Masses 1, 1, 2 and 10 with charges 1, 3, 2 and 1 in a 3D trap, at coupling 0.2

In the 3D continuum (ħ = 1), with no exchange symmetry imposed,
H = p₁²/2 + p₂²/2 + p₃²/4 + p₄²/20 + r₁²/2 + 3r₂²/2 + r₃² + r₄²/2 + 0.6/r₁₂ + 0.4/r₁₃ + 0.2/r₁₄ + 1.2/r₂₃ + 0.6/r₂₄ + 0.4/r₃₄.
Bound the lowest energy E.

Final and intermediate bounds are rounded outwards (lower ones down, upper ones up), with their coefficients rounded in the safe direction. Gaps come from the printed bounds.

1. No repulsion. Dropping the positive repulsion leaves independent oscillators, so E ≥ (3/2)(1 + √3 + 1 + √10/10) ≥ 6.072.

2. Tangents. By convexity in r², g/r ≥ 3g/(2d) − gr²/(2d³):
d = 1.7: 0.6/r₁₂ ≥ 0.5294 − 0.123r₁₂²/2
d = 1.7: 0.4/r₁₃ ≥ 0.3529 − 0.082r₁₃²/2
d = 1.6: 0.2/r₁₄ ≥ 0.1875 − 0.049r₁₄²/2
d = 1.5: 1.2/r₂₃ ≥ 1.2 − 0.356r₂₃²/2
d = 1.3: 0.6/r₂₄ ≥ 0.6923 − 0.274r₂₄²/2
d = 1.3: 0.4/r₃₄ ≥ 0.4615 − 0.183r₃₄²/2
The potential is then at least 3.4236 + Σ Kᵢⱼrᵢ·rⱼ/2, with K = [0.746, 0.123, 0.082, 0.049; 0.123, 2.247, 0.356, 0.274; 0.082, 0.356, 1.379, 0.183; 0.049, 0.274, 0.183, 0.494].

3. A sum of squares. For symmetric B and the mass matrix M, Σ ‖(∇ⱼ + (Br)ⱼ)ψ‖²/(2mⱼ) ≥ 0 says that the kinetic energy plus r·BM⁻¹Br/2 is at least (3/2)Σ Bᵢᵢ/mᵢ. B = [0.85, 0.05, 0.04, 0.04; 0.05, 1.48, 0.15, 0.15; 0.04, 0.15, 1.63, 0.15; 0.04, 0.15, 0.15, 2.08] leaves
K − BM⁻¹B = [0.02004, 0.0029, 0.0073, −0.00382; 0.0029, 0.0406, 0.0075, 0.00755; 0.0073, 0.0075, 0.0242, 0.00545; −0.00382, 0.00755, 0.00545, 0.02601],
which is diagonally dominant, hence nonnegative. Dropping it, E ≥ 3.4236 + (3/2)(0.85 + 1.48 + 1.63/2 + 2.08/10) ≥ 8.453.

4. A Gaussian trial state. In exp(−r·Cr/20), ⟨pᵢ²⟩ = 0.15Cᵢᵢ, and each Cartesian component has the covariance 5C⁻¹. A component of rᵢⱼ has the variance σ² = 5(C⁻¹ᵢᵢ + C⁻¹ⱼⱼ − 2C⁻¹ᵢⱼ), and ⟨1/rᵢⱼ⟩ = √(2/π)/σ. Take C = [8, 1, 1, 0; 1, 14, 2, 2; 1, 2, 15, 2; 0, 2, 2, 20], whose leading minors are 8, 111, 1623, 31660, with C⁻¹ = [4020, −260, −240, 50; −260, 2348, −268, −208; −240, −268, 2188, −192; 50, −208, −192, 1623]/31660.
Kinetic energy: 0.075(8 + 14 + 15/2 + 20/10) = 2.3625
Trap: (15/2)(4020 + 3·2348 + 2·2188 + 1623)/31660 ≤ 4.0421
Repulsion: √(12664/π)·(0.6/√6888 + 0.4/√6688 + 0.2/√5543 + 1.2/√5072 + 0.6/√4387 + 0.4/√4195) ≤ 2.9772
So E ≤ 2.3625 + 4.0421 + 2.9772 ≤ 9.382.

Result: 8.453 ≤ E ≤ 9.382. The gap is 28.1% of the trial energy's rise above step 1, 3.31.

Second case. With no exchange symmetry imposed,
H = p₁²/2 + p₂²/2 + p₃²/4 + p₄²/20 + r₁²/2 + 3r₂²/2 + r₃² + r₄²/2 + 1.5/r₁₂ + 1/r₁₃ + 0.5/r₁₄ + 3/r₂₃ + 1.5/r₂₄ + 1/r₃₄.

1. No repulsion. As in the last case.

2. Tangents. By convexity in r², g/r ≥ 3g/(2d) − gr²/(2d³):
d = 2: 1.5/r₁₂ ≥ 1.125 − 0.188r₁₂²/2
d = 2: 1/r₁₃ ≥ 0.75 − 0.125r₁₃²/2
d = 2: 0.5/r₁₄ ≥ 0.375 − 0.063r₁₄²/2
d = 1.7: 3/r₂₃ ≥ 2.6470 − 0.611r₂₃²/2
d = 1.6: 1.5/r₂₄ ≥ 1.4062 − 0.367r₂₄²/2
d = 1.6: 1/r₃₄ ≥ 0.9375 − 0.245r₃₄²/2
The potential is then at least 7.2407 + Σ Kᵢⱼrᵢ·rⱼ/2, with K = [0.624, 0.188, 0.125, 0.063; 0.188, 1.834, 0.611, 0.367; 0.125, 0.611, 1.019, 0.245; 0.063, 0.367, 0.245, 0.325].

3. A sum of squares. B = [0.77, 0.08, 0.07, 0.04; 0.08, 1.32, 0.3, 0.22; 0.07, 0.3, 1.34, 0.21; 0.04, 0.22, 0.21, 1.51] leaves
K − BM⁻¹B = [0.02209, 0.00942, −0.00064, 0.00121; 0.00942, 0.03536, 0.00378, 0.00868; −0.00064, 0.00378, 0.02189, 0.00379; 0.00121, 0.00868, 0.00379, 0.02494],
which is diagonally dominant, hence nonnegative. Dropping it, E ≥ 7.2407 + (3/2)(0.77 + 1.32 + 1.34/2 + 1.51/10) ≥ 11.607.

4. A Gaussian trial state. Take C = [7, 1, 1, 1; 1, 13, 3, 2; 1, 3, 12, 2; 1, 2, 2, 12], whose leading minors are 7, 90, 1010, 11517, with C⁻¹ = [1688, −90, −100, −109; −90, 960, −213, −117; −100, −213, 1043, −130; −109, −117, −130, 1010]/11517.
Kinetic energy: 0.075(7 + 13 + 12/2 + 12/10) = 2.04
Trap: (15/2)(1688 + 3·960 + 2·1043 + 1010)/11517 ≤ 4.9909
Repulsion: √(4606.8/π)·(1.5/√2828 + 1/√2931 + 0.5/√2916 + 3/√2429 + 1.5/√2204 + 1/√2313) ≤ 6.4928
So E ≤ 2.04 + 4.9909 + 6.4928 ≤ 13.524.

Result: 11.607 ≤ E ≤ 13.524. The gap is 25.7% of the trial energy's rise above step 1, 7.452.

Third case. With no exchange symmetry imposed,
H = p₁²/2 + p₂²/2 + p₃²/4 + p₄²/20 + r₁²/2 + 3r₂²/2 + r₃² + r₄²/2 + 3/r₁₂ + 2/r₁₃ + 1/r₁₄ + 6/r₂₃ + 3/r₂₄ + 2/r₃₄.

1. No repulsion. Dropping the positive repulsion leaves independent oscillators, so E ≥ (3/2)(1 + √3 + 1 + √10/10) ≥ 6.07.

2. Tangents. By convexity in r², g/r ≥ 3g/(2d) − gr²/(2d³):
d = 2.2: 3/r₁₂ ≥ 2.045 − 0.282r₁₂²/2
d = 2.1: 2/r₁₃ ≥ 1.428 − 0.216r₁₃²/2
d = 2.12: 1/r₁₄ ≥ 0.707 − 0.105r₁₄²/2
d = 2: 6/r₂₃ ≥ 4.5 − 0.75r₂₃²/2
d = 2: 3/r₂₄ ≥ 2.25 − 0.375r₂₄²/2
d = 2: 2/r₃₄ ≥ 1.5 − 0.25r₃₄²/2
The potential is then at least 12.43 + Σ Kᵢⱼrᵢ·rⱼ/2, with K = [0.397, 0.282, 0.216, 0.105; 0.282, 1.593, 0.75, 0.375; 0.216, 0.75, 0.784, 0.25; 0.105, 0.375, 0.25, 0.27].

3. A sum of squares. B = [0.6, 0.14, 0.14, 0.08; 0.14, 1.21, 0.41, 0.24; 0.14, 0.41, 1.07, 0.21; 0.08, 0.24, 0.21, 1.32] leaves
K − BM⁻¹B = [0.00696, −0.00202, −0.00198, −0.00186; −0.00202, 0.01949, 0.00991, −0.00133; −0.00198, 0.00991, 0.01944, 0.00033; −0.00186, −0.00133, 0.00033, 0.00971],
which is diagonally dominant, hence nonnegative. Dropping it, E ≥ 12.43 + (3/2)(0.6 + 1.21 + 1.07/2 + 1.32/10) ≥ 16.14.

4. A Gaussian trial state. Take C = [6, 2, 1, 0; 2, 11, 5, 3; 1, 5, 10, 2; 0, 3, 2, 11], whose leading minors are 6, 62, 479, 4826, with C⁻¹ = [861, −163, −14, 47; −163, 625, −272, −121; −14, −272, 628, −40; 47, −121, −40, 479]/4826.
Kinetic energy: 0.075(6 + 11 + 10/2 + 11/10) ≤ 1.733
Trap: (15/2)(861 + 3·625 + 2·628 + 479)/4826 ≤ 6.949
Repulsion: √(1930.4/π)·(3/√1812 + 2/√1517 + 1/√1246 + 6/√1797 + 3/√1346 + 2/√1187) ≤ 10.697
So E ≤ 1.733 + 6.949 + 10.697 ≤ 19.38.

Result: 16.14 ≤ E ≤ 19.38. The gap is 24.3% of the trial energy's rise above step 1, 13.31.